Bounds on ground-state correlations in the Hubbard model on the two-leg ladder at n = 1

Spin-½ electrons move on an infinite one-dimensional lattice with sites A and B in each cell. Each cell's bonds, with the far end's cell offset in brackets, are of two types:
  α (legs): A–A(1), B–B(1), with t = 1
  β (rungs): A–B, with t = 1.5
Each site has three bonds.

  H = −Σ_bonds t T_ij + Σ_sites (U/2) q_i²,

with T_ij = Σ_σ (c†_iσ c_jσ + h.c.) and q_i = n_i − 1. Here U = 6. There is n = 1 electron per site, and e is the ground-state energy per site. What can be proved about ⟨q(A0)²⟩ and ⟨T(A0,B0)⟩ and about other local means, in any ground state averaged over the translations and point symmetries of H? Sites are named by position, so B1 is site B of cell 1.

Bounds and proved ranges are rounded outwards (lower ends down, upper ends up). Percentages and ratios come from the printed numbers.

Averaging also over spin rotations and the particle–hole symmetry changes none of the means bounded here. The state's expectation values (moments) have the given density, and obey four more kinds of constraint. Minimizing and maximizing a mean over all symmetric moments that do so is a semidefinite program, whose dual certifies the range.

Positivity: ⟨O†O⟩ ≥ 0 for every O on one bond, and for all linear combinations of the following. Operators are taken from windows: those of radius 0 to 6, counted in bonds, around the site A0 hold 1, 4, 8, 12, 16, 20 and 24 sites. The largest supplies c_i; b_i. That of radius 2 supplies S_i; {n_i, n_i²}; c_i c_i; c†_i c_j; c_i c_j; q_i c_j; S_i c_j; c†_i c_j c_j; S_i S_j; S_i c_l; q_i c_l. Here a pair i, j is a bond; l is two bonds from i; b_iσ = (2n_i,−σ − 1)c_iσ; S is the spin. Adjoints and all spin components are included. Positivity is also imposed for all O on the sites A0 B0 A1 B1. These involve 822 moments and give e ≥ −0.7684.

Energy: a ground state lies below every trial state. Uncorrelated sites, filled at random so as to minimize just the on-site terms, have energy 0. A Hartree–Fock state in a doubled cell (local spins up to 0.41, hardly any net spin) gives e ≤ −0.6290. Matrix-product states of bond dimension 16, 40 and 100 give e ≤ −0.7203, −0.7328 and −0.7334. So the moments' energy is held below −0.7334.

Stationarity: ⟨[H, O]⟩ = 0 for every number-conserving O. A search among O of low degree gave 19 independent equations with no new moments, raising the bound to −0.7672. Examples follow. We write P_ij = c†_i↑ c†_i↓ c_j↓ c_j↑ + h.c., X_ij = Σ_σ (c†_iσ c_jσ + h.c.)(n_i,−σ − ½), Y_ij = Σ_σ (c†_iσ c_jσ + h.c.)(n_i,−σ − n_j,−σ)², S_ij = ½ c†_i σ c_j + h.c. (σ being the Pauli matrices) and R_kij = c†_k↑ c†_k↓ (c_i↓ c_j↑ + c_j↓ c_i↑) + h.c.
O = Σ_σ (n_i,−σ − ½) c†_iσ c_jσ − h.c., with i = B0, j = A0, gives after merging equivalent terms
  −1.5 + 3⟨q(A0)²⟩ − 1.5⟨q(A0) q(B0)⟩ + 6⟨S(A0)·S(B0)⟩ + 3⟨P(A0,B0)⟩ + 3⟨Y(A0,B0)⟩ + 2⟨X(A0,B1)⟩ − ⟨q(B0) T(A0,B1)⟩ + 4⟨S(B0)·S(A0,B1)⟩ + 2⟨R(B0,A0,B1)⟩ = 0.
From the best trial state's unrounded means these terms are about −1.50, 0.46, 0.14, −2.93, 0.28, 3.05, 0.15, 0.09, 0.08 and 0.18, which cancel to two decimals. Without stationarity, the moments found at the lowest and highest ⟨q(A0)²⟩ make it −1.14 and 0.84.
O = Σ_σ (n_i,−σ − ½) c†_iσ c_jσ − h.c., with i = A2, j = A1, gives after merging equivalent terms
  −1 + 2⟨q(A1)²⟩ − ⟨q(A1) q(A2)⟩ + 4⟨S(A1)·S(A2)⟩ + 2⟨P(A1,A2)⟩ + 3⟨Y(A1,A2)⟩ + 1.5⟨X(A1,B2)⟩ + ⟨X(A0,A2)⟩ − 0.75⟨q(A2) T(A1,B2)⟩ + 3⟨S(A2)·S(A1,B2)⟩ + 1.5⟨R(A2,A1,B2)⟩ − 0.5⟨q(A2) T(A1,A3)⟩ + 2⟨S(A2)·S(A1,A3)⟩ + ⟨R(A2,A1,A3)⟩ = 0.
From the best trial state's unrounded means these terms are about −1.00000, 0.30392, 0.02117, −0.74704, 0.04236, 1.06980, 0.11444, 0.00346, 0.06725, 0.05925, 0.13449, 0.01894, −0.12606 and 0.03787, with sum −0.00015. Without stationarity, the moments found at the lowest and highest ⟨q(A0)²⟩ make it −0.51 and 0.50.

Stability: the state is a ground state of H − μN for some chemical potential μ, so ⟨O†[H − μN, O]⟩ ≥ 0. This is imposed for linear combinations of one-site operators from the window of radius 2. Particle–hole symmetry allows μ = 0, so they may add or remove particles. For Hermitian O it is the sum rule ⟨[O, [H, O]]⟩ ≥ 0:
  O = q(A0) gives 1.5⟨T(A0,B0)⟩ + 2⟨T(A0,A1)⟩ ≥ 0.

The table has the proved ranges as constraints are added, and then as some are weakened again.
constraints | ⟨q(A0)²⟩ | ⟨T(A0,B0)⟩ | seconds
single bonds and energy | 0.012 to 0.757 | −0.356 to 2.000 | <0.1
positivity and energy | 0.102 to 0.228 | 0.611 to 1.326 | 7
+ stationarity | 0.139 to 0.201 | 0.671 to 1.220 | 7
+ stability | 0.139 to 0.201 | 0.671 to 1.220 | 8
all four, with the mean-field ceiling −0.6290 | 0.111 to 0.269 | 0.346 to 1.342 | 8
no energy ceiling | 0.000 to 0.326 | −0.106 to 1.343 | 7
no energy ceiling and no stability | 0.000 to 1.000 | −1.379 to 1.377 | 6
For ⟨q(A0)²⟩, stationarity narrows the range by 51%. With no ceiling it is 5.3 times as wide, and there stability cuts 67% of the range. For ⟨T(A0,B0)⟩, stationarity narrows the range by 23%. With no ceiling it is 2.6 times as wide, and there stability cuts 47% of the range.

With all constraints, the proved ranges are these, beside uncertified values.
mean | bonds apart | proved range | best trial state | mean field
⟨q(A0)²⟩ | 0 | 0.139 to 0.201 | 0.152 | 0.165
⟨T(A0,B0)⟩ | 1 | 0.671 to 1.220 | 1.050 | 0.815
⟨T(A0,A1)⟩ | 1 | 0.265 to 0.737 | 0.401 | 0.512
⟨T(A0,B2)⟩ | 3 | −0.424 to 0.002 | −0.118 | −0.106
⟨T(A0,A3)⟩ | 3 | −0.204 to 0.298 | 0.021 | −0.002
⟨S(A0)·S(B0)⟩ | 1 | −0.595 to −0.181 | −0.488 | −0.230
⟨S(A0)·S(A1)⟩ | 1 | −0.337 to −0.058 | −0.187 | −0.192
⟨S(A0)·S(B1)⟩ | 2 | 0.012 to 0.180 | 0.127 | 0.169
⟨S(A0)·S(A2)⟩ | 2 | −0.167 to 0.184 | 0.077 | 0.168
⟨q(A0) q(A1)⟩ | 1 | −0.057 to −0.005 | −0.021 | −0.033
⟨q(A0) q(B0)⟩ | 1 | −0.116 to −0.045 | −0.094 | −0.083
⟨q(A0) q(B1)⟩ | 2 | −0.030 to 0.016 | −0.005 | −0.006
⟨q(A0) q(A2)⟩ | 2 | −0.044 to 0.042 | −0.001 | −0.0002
⟨P(A0,B0)⟩ | 1 | 0.046 to 0.117 | 0.094 | 0.083
⟨P(A0,A1)⟩ | 1 | 0.002 to 0.057 | 0.021 | 0.033
⟨P(A0,A2)⟩ | 2 | −0.057 to 0.055 | −0.001 | −0.0002

The sign of the spin correlation is antiferromagnetic for ⟨S(A0)·S(B0)⟩ and ⟨S(A0)·S(A1)⟩, and ferromagnetic for ⟨S(A0)·S(B1)⟩, and left open for ⟨S(A0)·S(A2)⟩. The ranges exclude none of the mean-field values. The energy itself is known to 4.6% of the 0.7334 gained over the uncorrelated sites: −0.7672 ≤ e ≤ −0.7334.